Bounds on the strength of the ¹A₁ → ¹B₂ line of 4-borylpyridine

4-Borylpyridine, C₅H₆BN, is the planar ring N–CH–CH–C(BH₂)–CH–CH, numbered 1 to 6 in that order, with B7 on C4. The ring atoms lie on a circle in the yz plane, with z pointing from its centre to N1 and numbers increasing from +z towards +y, and outside bonds are radial (120° angles within substituents). Its bonds, and their symmetric copies, are N1–C2 = 1.33, C2–C3 = 1.40, C3–C4 = 1.41, C4–B7 = 1.55, C–H = 1.09 and B–H = 1.19 Å. Ĥ is the Coulomb Hamiltonian of 6 π electrons (42 more are frozen) in 7 orbitals: π₁² π₂² π₃² of Hartree–Fock (RHF) in cc-pVDZ, and the 4 virtual π combinations closest to the STO-3G space. Its rounded integrals define a finite-basis problem, not the continuum one. Energies are in mEh, with totals counted from E(RHF) = −271.967 Eh. The Fock levels are π₁ −541 (28% on N1), π₂ −385 (37% on C4), π₃ −348, π₄ 133 (47% on B7), π₅ 224, π₆ 291 (41% on B7) and π₇ 461 (24% on C4). Percentages are uncertified weights of orbitals on atoms and, below, of vectors in excitations i → a of the RHF determinant (only the largest are listed). The active orbitals are then relaxed to minimize the mean energy of the two states below (CASSCF), and keep their names.

ψ₀ is the lowest of 260 ¹A₁ states and ψ₁ the lowest of 230 ¹B₂ states (in C₂v), ω above it. Bound T = |⟨ψ₁|Σy|ψ₀⟩|, with the sum over electrons, in bohr, and this component's oscillator strength f = ⅔ωT² (ω in Eh), given sharp floors under the next level of each symmetry. The trial pairs φ₀, φ₁ start from the determinant with RHF's occupations and its best combination of single excitations (rank 0/1), and are improved by the Ritz method in their Krylov spaces. Bounds are rounded outwards. Widths are taken from the printed bounds; other table entries, intermediate steps and diagnostics use unrounded values.

As an exception, the bounds on f come from the printed ones on T and ω. The sines s₀ and s₁ and the margin e are rounded up, and the percentage after “at least” down.

ψ₁ is 57% π₃ → π₄ and 20% π₂ → π₅. The second levels, rounded down and proved by untimed Cholesky factorizations, are β = 188 for ¹A₁ (84% π₂ → π₄) and 223 for ¹B₂ (18% π₃² → π₄ π₅). Filling the highest eigenvalues of y in these orbitals, 2.34, 2.25 and 0, with 6 electrons gives ‖Σy‖ ≤ 9.2.

A trial state with mean energy E and spread σ is within an angle tan θ ≤ σ/(β − E) of its target; call the resulting sines s₀ and s₁. Let t = |⟨φ₁|Σy|φ₀⟩|, and let Δ_j = √(‖Σy φ_j‖² − t²) be the size of whatever else the operator makes of φ_j. Splitting each ψ along and across its φ, Cauchy–Schwarz puts T within e = s₁Δ₀ + s₀Δ₁ + s₀s₁‖Σy‖ of t cos θ₀ cos θ₁.

At Krylov 6, tan θ₀ ≤ 6.791/(188 + 76.70) and tan θ₁ ≤ 20.86/(223 − 90.43), so s₀ = 0.0257 and s₁ = 0.156. There t = 0.5793, Δ₀ = 2.03 (57% π₂ → π₅ and 15% π₃ → π₆) and Δ₁ = 1.92 (23% π₁ → π₄ and 17% π₃² → π₄²). So e = 0.156×2.03 + 0.0257×1.92 + 0.0257×0.156×9.2 ≈ 0.41, and T lies between 0.9875×0.5793 − e and 0.5793 + e, in [0.17, 0.99]. Temple's corrections σ²/(β − E) are 0.174 and 3.28, which put ω in [163.8, 167.4] about E₁ − E₀ = 167.13.
trial pair | dimensions | ms | t | Δ₀ | Δ₁ | s₀ | s₁ | T | ω | f
rank 0/1 | 1/5 | 0.4 | 0.8931 | 2.61 | 2.84 | 0.785 | 1.00 | [0, 13] | [−8819, 509] | ≤ 58
Krylov 2 | 2/2 | 0.7 | 0.7660 | 2.21 | 2.21 | 0.385 | 0.772 | [0, 6.1] | [15, 220] | [0, 5.5]
Krylov 4 | 4/4 | 1 | 0.6453 | 2.03 | 1.95 | 0.117 | 0.293 | [0, 1.8] | [156, 173] | [0, 0.38]
Krylov 6 | 6/6 | 2 | 0.5793 | 2.03 | 1.92 | 0.0257 | 0.156 | [0.17, 0.99] | [163.8, 167.4] | [0, 0.11]
Krylov 8 | 8/8 | 3 | 0.5299 | 2.05 | 1.90 | 0.00725 | 0.0924 | [0.31, 0.74] | [165.3, 166.6] | [0.010, 0.061]
Krylov 12 | 12/12 | 4 | 0.4981 | 2.05 | 1.88 | 0.000810 | 0.00811 | [0.479, 0.517] | [166.335, 166.345] | [0.0254, 0.0297]
Krylov 16 | 16/16 | 5 | 0.4965 | 2.05 | 1.88 | 6.06×10⁻⁵ | 0.00151 | [0.4933, 0.4998] | [166.342, 166.343] | [0.02698, 0.02771]
Krylov 24 | 24/24 | 7 | 0.4965 | 2.05 | 1.88 | 4.71×10⁻⁷ | 2.56×10⁻⁵ | [0.49648, 0.49660] | [166.342, 166.343] | [0.027334, 0.027349]

At Krylov 16, 96% of e comes from the upper state's angle alone; the upper state is 133 below its β, and the lower one 265. At Krylov 24, where one trial state is all but exact, T's interval, of first order in the errors, is 0.024% of its middle wide, while ω's, of second order, is 0.00060%. This space has no diffuse or outer correlating orbitals, so the real line can lie far from the model's. The starting pair gives f = 0.113, at least 313% too high.